Barta's bound for the XXZ model on an 11-site fragment of the body-centred cubic lattice

For 11 spins 1/2, H = Σ (SᵢˣSⱼˣ + SᵢʸSⱼʸ + 2 SᵢᶻSⱼᶻ) over 14 bonds: 1–3, 1–5, 2–4, 2–6, 3–7, 3–8, 4–9, 4–10, 5–7, 5–8, 6–9, 6–10, 8–11, 9–11. Bound the lowest energy E with total Sᶻ = 1/2, and the step from E to the lowest energy with Sᶻ = 3/2.

Bounds are rounded outwards (lower ones down, upper ones up) unless marked “about”, and the stars' minima are rounded down. Errors and the step's range come from the printed bounds.

Rotating the sublattice {3,4,5,6,11} by π about z (Marshall) makes every exchange element −1/2, so E ≥ min Hψ/ψ for any ψ > 0 on the 462 configurations with 5 spins down. If a counts antiparallel bonds, ψ = 1 has Hψ/ψ = 7 − 1.5a. As a is at most 14 and averages 14×2×5×6/(11×10) = 84/11, −14 ≤ E ≤ −4.454.

Take ψ = tᵃ with t = 1.56. Exchanging an antiparallel bond's spins adds −½t^(the change in a) to the diagonal energy. The worst configuration at each a:
a | configurations | down spins of the worst | Hψ/ψ
14 | 1 | {3,4,5,6,11} | −7 − ½(10t⁻³ + 4t⁻⁴) ≥ −8.655
13 | 2 | {1,4,6,7,8} | −6 − ½(t⁻¹ + 2t⁻² + 8t⁻³ + 2t⁻⁴) ≥ −7.954
12 | 6 | {1,4,6,7,11} | −5 − ½(t + 4t⁻¹ + 5t⁻³ + 2t⁻⁴) ≥ −7.890
11 | 20 | {2,3,4,5,11} | −4 − ½(t³ + t + 1 + t⁻¹ + 5t⁻³ + 2t⁻⁴) ≥ −8.327
10 | 33 | {3,4,6,8,11} | −3 − ½(t⁴ + 2t + t⁻¹ + 4t⁻³ + 2t⁻⁴) ≥ −8.538
9 | 58 | {1,2,4,7,11} | −2 − ½(t³ + 2t + 1 + 5t⁻¹) ≥ −7.561
8 | 114 | {1,4,7,9,11} | −1 − ½(t⁴ + t³ + 2t + 4t⁻¹) ≥ −8.702
7 | 128 | {2,3,4,8,11} | −½(t⁴ + t³ + 4t + 1) ≥ −8.480
6 | 62 | {3,4,8,9,11} | 1 − ½(2t⁴ + 4t) ≥ −8.043
5 | 22 | {1,3,8,9,11} | 2 − ½(t³ + 3t² + t) ≥ −4.329
4 | 10 | {1,2,3,5,7} | 3 − ½(2t² + 2t) ≥ −0.994
3 | 4 | {1,3,5,8,11} | 4 − ½(t³ + 2t) ≥ 0.541
1 | 2 | {1,3,5,7,8} | 6 − ½(t³) ≥ 4.101
So E ≥ −8.702. Raising t worsens the row a = 8, and lowering it a = 14. Numerically, those values of a hold 2.2% and 61% of the true state's weight.

For comparison, a star of d bonds with Sᶻ = m has its lowest level at −Δ/4 − ½√((d+1)²/4 + (Δ² − 1)m²) if |m| ≤ (d − 1)/2, where Δ = 2 is the zz coupling. Its polarized states, at Δd/4, lie higher. H is the sum of the stars of 2 and 3 bonds around {3,4,5,6,11}, with the minima −0.5 − ½√(1.5² + 3×0.5²) and −0.5 − ½√(2² + 3×1²), so E ≥ −1.367 − 4×1.823 = −8.659.

The eigenvector certifies −8.16215 ≤ E ≤ −8.16214. Barta's and Rayleigh's bounds, each optimized, with parameters counted after symmetry and errors relative to that upper end:
  tᵃ (1 parameter): −8.666 (6.2%) and −7.638 (6.4%)
  a factor per bond and site (6 parameters): −8.335 (2.1%) and −7.956 (2.5%)
  + pairs at distance 2 (11 parameters): −8.253 (1.1%) and −8.1577 (0.054%)
  + all pairs (13 parameters): −8.232 (0.86%) and −8.1578 (0.053%)
Rayleigh's best t is about 1.838, and at its unrounded value Barta's bound is about −14.1.

With 4 spins down, such functions give [−6.494, −6.45958]. So by them alone the step lies between −6.494 + 8.1578 = 1.6638 and −6.45958 + 8.232 = 1.77242. That sector's eigenvector certifies [−6.46021, −6.46020], and the two eigenvectors narrow the difference to [1.70193, 1.70195].